Bounds along a uniform stretch of LiHe₂⁵⁺ (isosceles triangle with apex angle 120°)

Two electrons move in the continuum around fixed nuclei: He(1) and He(2) are each a distance R from Li, at an angle of 120°. In atomic units Ĥ = h₁ + h₂ + 1/r₁₂ + 14.3094…/R, with h = −∇²/2 − 2/r_He(1) − 3/r_Li − 2/r_He(2), and the last term of Ĥ is the Coulomb energy among the centres. A third electron is also added, with its own h and repulsions. The point group is C2v, with He(1) at (0, 0.87, −0.21)R, Li at (0, 0, 0.29)R and He(2) at (0, −0.87, −0.21)R. Enclose the lowest singlet, triplet, doublet and quartet at R = 0.6, 1 and 2, and the two-electron levels between those sizes.

Bounds are rounded outwards (lower ones down, upper ones up), with a²L rounded down and the tangents' coefficients up. Gaps come from the printed numbers.

Certified lower bounds on the lowest few levels of h are:

R | 1a₁ | 1b₂ | 2a₁ | 1b₁
0.6 | −11.170 | −6.626 | −5.370 | −4.791
1 | −8.625 | −5.728 | −5.111 | −4.018
2 | −6.522 | −4.182 | −4.154 | −2.932

The electrons' repulsion is positive, so filling those levels gives a lower bound, called bare. Bazley's bound restores part of the repulsion, by the Cauchy–Schwarz inequality 1/r₁₂ ≥ (Q r₁₂ Q)⁻¹ on a set Q of orbital pairs. Correlated Gaussians give the upper bound. If that lies below Bazley's bound ρ on the next level of the same symmetry (or a later one, if several are treated together), their residual, weighted by the inverse kinetic energy, gives a third lower bound (Temple and Lehmann). The lowest singlet has no node and so is totally symmetric, while for other spins the lower bounds are taken over every symmetry and Gaussians are tried in the likeliest. The leading configurations' weights are uncertified. These first tables omit the Coulomb energy among the centres, and give in brackets the gap to the upper bound as a share of the trial function's mean electron repulsion W.

R | lowest singlet found | W | bare | Bazley | ρ | best enclosure
0.6 | ¹A₁ (1a₁)² 98% | 1.857 | −22.340 | −20.491 (6.4%) | −15.189 | [−20.37252652, −20.37251842] (0.00044%)
1 | ¹A₁ (1a₁)² 97% | 1.535 | −17.250 | −15.676 (7.0%) | −12.562 | [−15.5688081, −15.5687908] (0.0011%)
2 | ¹A₁ (1a₁)² 95% | 1.521 | −13.044 | −11.482 (10%) | −10.094 | [−11.3245451, −11.3245305] (0.00096%)

R | lowest triplet found | W | bare | Bazley | ρ | best enclosure
0.6 | ³B₂ 1a₁ 1b₂ over 99% | 1.110 | −17.796 | −16.675 (1.7%) | −13.324 | [−16.6558570, −16.6558221] (0.0031%)
1 | ³B₂ 1a₁ 1b₂ over 99% | 0.865 | −14.353 | −13.475 (2.0%) | −10.743 | [−13.4578417, −13.4578195] (0.0026%)
2 | ³B₂ 1a₁ 1b₂ 99% | 0.529 | −10.704 | −10.170 (11%) | −8.542 | [−10.146, −10.1139910] (6.1%)

R | lowest doublet found | W | bare | Bazley | ρ | best enclosure
0.6 | ²B₂ | 4.131 | −28.966 | −24.739 (4.4%) | −22.073 | [−24.56450, −24.55926] (0.13%)
1 | ²B₂ | 3.256 | −22.978 | −19.584 (4.3%) | −17.183 | [−19.4665, −19.4449] (0.66%)
2 | ²B₂ | 2.521 | −17.226 | −14.612 (8.1%) | −13.424 | [−14.569, −14.40680] (6.4%)

R | lowest quartet found | W | bare | Bazley | ρ | best enclosure
0.6 | ⁴B₂ | 2.972 | −23.166 | −20.081 (1.6%) | −19.248 | [−20.0640, −20.0332] (1.0%)
1 | ⁴B₂ | 2.359 | −19.464 | −17.042 (1.7%) | −15.734 | [−17.0286, −17.0022] (1.1%)
2 | ⁴B₂ | 1.356 | −14.858 | −13.481 (7.6%) | −11.958 | [−13.37955, −13.37849] (0.078%)

R | triplet − singlet with Bazley's bounds | with the best
0.6 | [3.69751842, 3.8351779] | [3.71666142, 3.71670442]
1 | [2.0937908, 2.2181805] | [2.1109491, 2.1109886]
2 | [1.1545305, 1.3680090] | [1.1785305, 1.2105541]

Scaling lengths by R turns R²Ĥ into a kinetic energy plus R times a fixed potential, so for the total energy R²E is concave. At each size a, adding the centres' unrounded energy gives totals L ≤ E ≤ U. Chords of a²L bound R²E from below, and the trial function, of kinetic energy T, gives the tangent a²T + a(U − T)R from above. U is raised by 0.0001, which covers the rounding of T for R ≥ a/2.

a | singlet [L, U] | T | a²L | tangent | halfway to the next size
0.6 | [3.4764, 3.4766] | 9.8568 | 1.2515 | 3.5485 − 3.8281R | E(0.8) ∈ [−0.01, 0.76]
1 | [−1.2595, −1.2592] | 7.4448 | −1.2595 | 7.4448 − 8.7040R | E(1.5) ∈ [−4.0, −2.4]
2 | [−4.1699, −4.1697] | 7.1172 | −16.6796 | 28.4688 − 22.5738R | —

a | triplet [L, U] | T | a²L | tangent | halfway to the next size
0.6 | [7.1931, 7.1933] | 10.2977 | 2.5895 | 3.7072 − 1.8626R | E(0.8) ∈ [2.68, 3.42]
1 | [0.8515, 0.8517] | 7.5337 | 0.8515 | 7.5337 − 6.6820R | E(1.5) ∈ [−2.5, −1.1]
2 | [−2.9913, −2.9591] | 6.4976 | −11.9652 | 25.9904 − 18.9134R | —